The saturation field of the spin-2 Heisenberg chain with biquadratic exchange

Each site n ∈ ℤ has a spin Sₙ of length 2 (ħ = 1), and

H = H₀ − h Sᶻ_total, with H₀ = Σₙ [Sₙ·Sₙ₊₁ − 0.2 (Sₙ·Sₙ₊₁)²].

Bracket h_sat, the least h at which the polarized state is a ground state.

Bounds, and their ratios to the one-magnon threshold h₁, are rounded outwards (lower ones down, upper ones up), sometimes with a tiny safety margin. Those ratios and the excesses come from the printed numbers.

The polarized state has ⟨H₀⟩ = 4 − 0.2 × 16 = 0.8 per site. A magnon (one spin lowered by a step) of momentum k costs h + T(k), with T(k) = −0.8 + 0.8 cos k.

With u = cos k, h + T = h + 0.8u − 0.8. This is h at k = 0 and h − 1.6 at k = π. Over all k, the largest root in h occurs at k = π. Below it a magnon lowers the energy, so h_sat ≥ h₁ = 1.6, where h + T = 0.8(u + 1).

N magnons that change H₀ by E prove h_sat ≥ −E/N. A site named twice is lowered twice. On Bloch sums of the magnon pairs S₁S₁, S₁S₂, S₁S₃ and S₁S₄ with momentum 0, H₀ changes by [[−6.4, 1.6√6, 0, 0], [1.6√6, −3.2, 0.8, 0], [0, 0.8, −1.6, 0.8], [0, 0, 0.8, −1.6]], with lowest level at most −9.0603, so h_sat ≥ 4.5301, above h₁. Each row below limits the span from the first magnon to the last, in sites, which cramps the larger N.

N | greatest span | states | momentum | mean span | h_sat ≥ | above h₁?
2 | 48 | 49 | 0 | 0.3 | 4.5301 | yes
3 | 24 | 325 | π | 0.6 | 5.6419 | yes
4 | 12 | 455 | 0 | 0.8 | 6.0043 | yes
5 | 8 | 494 | π | 2.3 | 5.6332 | yes
6 | 6 | 449 | 0 | 3.1 | 5.7725 | yes

The four magnons favour S₁S₁S₁S₁ (39%), S₁S₁S₁S₂ (16%) and S₁S₂S₂S₂ (16%), with the rest spread over other configurations. A matrix-product state of bond dimension 16 has ⟨H₀⟩ ≤ −7.30537 and ⟨Sᶻ⟩ ≥ 0.67157 per site, which gives h_sat ≥ (0.8 + 7.30537)/(2 − 0.67157) ≥ 6.1014.

From above, H is the sum of the translates of

K = S₁·S₂ − (1/5) (S₁·S₂)² − h[(1/2) (Sᶻ₁ + Sᶻ₂)],

whose polarized state lies below all its states with 1, 2, 3 and 4 magnons beyond h ≈ 1.600, 5.600, 7.20000 and 7.000 respectively (no larger number needs more than the highest of these), so h_sat ≤ 7.20001. Longer runs of sites, and added terms that cancel between translates, give these upper bounds:

cluster | equal shares | best terms added | excess over 6.1014 | time
S₁S₂ | 7.20001 | 7.20001 | 18% | 0.04 s
S₁S₂S₃ | 8.322 | 6.617 | 8.5% | 0.1 s
S₁…S₄ | 7.720 | 6.242 | 2.3% | 0.8 s

So 6.1014 ≤ h_sat ≤ 6.242, which is 3.8 to 4.0 times h₁. The lower bound comes from the matrix-product state, and the upper from the row S₁…S₄, by separate certificates that are not printed.